A static Holstein distortion of the t–J model on the frustrated diamond chain at n = 1/2

Spin-½ electrons move on an infinite one-dimensional lattice with sites A, B, C, D, E and F in each cell, and the operators c are projected so that no site is doubly occupied. Each cell's bonds, with the far end's cell offset in brackets, are of two types:
  α (sides): A–B, A–C, B–D, C–D, D–E, D–F, E–A(1), F–A(1), with t = −1, J = 0.3
  β (short diagonals): B–C, E–F, with t = −0.3, J = 0.03
Coordination numbers are 4 for A and D, and 3 for B, C, E and F.

  H = Σ_bonds [−t T_ij + J(S_i·S_j − (1/4) n_i n_j)],

with T_ij = Σ_σ (c†_iσ c_jσ + h.c.), n_i = n_i↑ + n_i↓ and S_i the spin at i. There are n = 1/2 electrons per site, or 3 per cell, and e is the ground-state energy per site. A static distortion adds u n_i to H on B and C, and subtracts it on E and F, at an elastic cost Ku² per site, with |u| ≤ 4. For which K does the minimum of Φ = e(u) + Ku² provably lie at u ≠ 0, and where?

Bounds on e, Φ and |u| are rounded outwards (lower ones down, upper ones up), and the limits on K down. Gaps come from the printed numbers.

Lower bounds come from Anderson's argument. In a symmetry-averaged state equivalent terms have equal means, so one cell of H − μ Σ n_i has the same mean as any cluster operator h with the same total coefficient for each type of term. That mean is at least the lowest level of h over all particle numbers. The equivalent sites are A ~ D and B ~ C ~ E ~ F. At u ≠ 0 only the symmetries that keep the distortion count, so some types split. The coefficients are optimized on the sites B0 C0 D0 E0 F0, and then on A0 B0 C0 D0 E0 F0 A1 B1 C1 D1, in 3 s a point. Sites are named by position, so B1 is site B of cell 1. Upper bounds are from matrix-product states of bond dimension up to 56. The gap between the two is given relative to the energy 0.6925 that the undistorted trial state gains over uncorrelated sites, filled at random. At u = 0 these have energy −0.0256.

At u = 0, with sites numbered from 1 as listed, the coefficients on five sites, at μ = 0.1, round to
  h = 8(T_13 + T_23 + T_34 + T_35)/4 + 0.6(T_12 + T_45)/2 + 2.4(S_1·S_3 + S_2·S_3 + S_3·S_4 + S_3·S_5)/4 + 0.06(S_1·S_2 + S_4·S_5)/2 − 0.6(n_1 n_3 + n_2 n_3 + n_3 n_4 + n_3 n_5)/4 − 0.015(n_1 n_2 + n_4 n_5)/2 − 0.2 n_3 − 0.4(n_1 + n_2 + n_4 + n_5)/4.
With 0, 1, 2, … electrons the lowest levels are about 0.00, −4.00, −5.128, −5.124, −5.102, −2.10. The proved minimum gives e ≥ [−5.1279 + 0.1 × 3]/6 ≥ −0.8047. A separate certificate, not shown, has less rounded coefficients, and its own minimum over all particle numbers gives −0.8045.

At u = 2, the coefficients on five sites, at μ = −0.25, round to
  h = 4(T_13 + T_23)/2 + 4(T_34 + T_35)/2 + 0.3 T_12 + 0.3 T_45 + 1.2(S_1·S_3 + S_2·S_3)/2 + 1.2(S_3·S_4 + S_3·S_5)/2 + 0.03 S_1·S_2 + 0.03 S_4·S_5 − 0.3(n_1 n_3 + n_2 n_3)/2 − 0.3(n_3 n_4 + n_3 n_5)/2 − 0.0075 n_1 n_2 − 0.0075 n_4 n_5 + 4.5(n_1 + n_2)/2 − 3.5(n_4 + n_5)/2 + 0.5 n_3.
The levels are about 0.00, −3.94, −6.043, −6.049, −4.07, 0.00. The proved minimum gives e ≥ [−6.0487 − 0.25 × 3]/6 ≥ −1.1332. A separate certificate with less rounded coefficients gives −1.1327.

The table's other lower bounds, including all those on 10 sites, come from separate certificates that are not shown. Unless stated otherwise, what follows uses the better lower bound in each row.
u | lower bound, 5 sites | lower bound, 10 sites | upper bound | gap
0 | −0.8045 | −0.7368 | −0.7181 | 2.7%
0.25 | −0.8194 | −0.7445 | – | –
0.5 | −0.8447 | −0.7668 | −0.7441 | 3.3%
1 | −0.9202 | −0.8430 | −0.8294 | 2.0%
1.5 | −1.0188 | −0.9470 | −0.9329 | 2.0%
2 | −1.1327 | −1.0659 | −1.0532 | 1.8%
2.5 | −1.2571 | −1.1947 | −1.1829 | 1.7%
3 | −1.3891 | −1.3308 | −1.3195 | 1.6%
4 | −1.6692 | −1.6179 | – | –

The lattice distorts if some trial state has Φ below the lower bound at u = 0:
  u = 0.5: (−0.7368 + 0.7441)/0.5² proves it for K < 0.029
  u = 1: (−0.7368 + 0.8294)/1² proves it for K < 0.092
  u = 1.5: (−0.7368 + 0.9329)/1.5² proves it for K < 0.087
  u = 2: (−0.7368 + 1.0532)/2² proves it for K < 0.079
  u = 2.5: (−0.7368 + 1.1829)/2.5² proves it for K < 0.071
  u = 3: (−0.7368 + 1.3195)/3² proves it for K < 0.064
So u ≠ 0 for every K < 0.092. The bound from five sites would reach K < 0.062. If the trial energy at u = 0 were exact, the limit would be 0.111.

A symmetry reverses u, and e is concave in u since H is linear in it. So between grid points e lies above the chords of the lower bounds. At K = 0.074 the best trial state has Φ ≤ −0.9329 + 0.074 × 1.5² ≤ −0.7664.
range of u | slope of the chord | Φ is at least | verdict
0 to 0.25 | −0.0308 | −0.7401 | excluded
0.25 to 0.5 | −0.0892 | −0.7483 | excluded
0.5 to 1 | −0.1524 | −0.7690 | possible
1 to 1.5 | −0.208 | −0.7812 | possible
1.5 to 2 | −0.2378 | −0.7814 | possible
2 to 2.5 | −0.2576 | −0.7699 | possible
2.5 to 3 | −0.2722 | −0.7322 | excluded
3 to 4 | −0.2871 | −0.6648 | excluded
Solving for the crossings, and rounding outwards, leaves 0.83 ≤ |u| ≤ 2.08.

At K = 0.051, u = 2.5 gives Φ ≤ −0.8641, which leaves 2.04 ≤ |u| ≤ 3.25. At K = 0.1, u = 1 gives Φ ≤ −0.7294, which leaves |u| ≤ 1.42. At K = 0.5, u = 0 gives Φ ≤ −0.7181, which leaves |u| ≤ 0.23.